A two-dimensional donor with Rashba and Dresselhaus couplings

In effective atomic units, H = ½p² + 2σ_xp_y − σ_yp_x − 1/r, with Pauli matrices σ. The Rashba and Dresselhaus constants are 1.5 and 0.5, with x along [110]. Enclose E, the second level with J_z = L_z + σ_z/2 ≡ 1/2 mod 2, in the 2D continuum.

Bounds are rounded outwards (lower ones down, upper ones up). Gaps and percentages come from the printed numbers.

Without the attraction, H₀ has the lowest band ½p² − √((2p_y)² + p_x²). Its minimum is at |p| = 2, where the energy is E₀ = −2²/2 = −2.

Giving 0.125p² to the attraction puts its second level in this sector, n = 3/2, at −(2/9)/0.25. Then the band of H₀ − 0.125p² starts at −2²/1.5 = −8/3. Together, E ≥ −3.5556.

To prove E ≥ ε, show that H − ε has at most one negative eigenvalue. For a share t of the kinetic energy, write H − ε = [t(p² + λ²)/2 − 1/r] + W. The bracket is diagonal in the Sturmians, which are Coulomb functions with the common exponent λ and ⟨1/r⟩ = 1. Its entries are tλn − 1, with n = radial nodes + |m| + ½, so only the first few are negative. If W ≥ 0, then W ≥ WP(PWP)⁻¹PW for any projector P (Aronszajn), and with P on a few Sturmians that leaves a finite matrix.

Now P takes all Sturmians with n ≤ N. The upper bound is Rayleigh–Ritz's in the same shells, with its own λ, and both are checked in interval arithmetic.
N | functions | λ | t | lower | upper | gap/binding | seconds, given λ
3/2 | 4 | 2.5 | 0.19 | −3.07 | −0.2 | 9.2 | 0.009
5/2 | 9 | 2.5 | 0.14 | −2.77 | −1.65 | 3.6 | 0.008
9/2 | 25 | 2.5 | 0.096 | −2.52 | −2.11 | 1.3 | 0.009
13/2 | 49 | 2 | 0.094 | −2.404 | −2.247 | 0.50 | 0.01
19/2 | 100 | 2 | 0.079 | −2.333 | −2.298 | 0.11 | 0.02
27/2 | 196 | 2 | 0.075 | −2.3146 | −2.3115 | 0.0099 | 0.04
39/2 | 400 | 2 | 0.075 | −2.312946 | −2.312891 | 1.8e-4 | 0.2
49/2 | 625 | 2 | 0.075 | −2.3129195 | −2.3129177 | 5.8e-6 | 0.5
The binding energy obeys 0.3129177 ≤ E₀ − E ≤ 0.3129195, and relative gaps use its lower end. The earlier lower bound falls short of the best upper one by 397% (shared kinetic energy).

Keeping only the lowest angular momenta, at N = 27/2 and the same λ, with t searched afresh:
max abs(m) | its weight in ψ at N = 49/2 (uncertified) | lower | upper
0 | 0.0316 | −3.8 | −0.2
1 | 0.1743 | −3.06 | −1.64
2 | 0.2001 | −2.75 | −1.98
3 | 0.1901 | −2.61 | −2.12
4 | 0.1642 | −2.52 | −2.19

The best Ritz function's moments (uncertified) are ⟨1/r⟩ ≈ 0.679, ⟨r⟩ ≈ 2.19, ⟨σ_xp_y⟩ ≈ −1.86 and ⟨σ_yp_x⟩ ≈ 0.219.

Other levels, bounded the same way:
sector | level | lower | upper | level − E ≥ | ≤
J_z ≡ 1/2 mod 2 | 1 | −4.20441 | −4.20440 | −1.89150 | −1.89148

Varying a factor on the coupling:
factor | E₀ | binding at least | at most
0.3 | −0.18 | 0.30001 | 0.30002
0.7 | −0.98 | 0.32717 | 0.32718
1 | −2 | 0.31291 | 0.31292
1.4 | −3.92 | 0.2943 | 0.2979
So the binding energy isn't monotonic in it.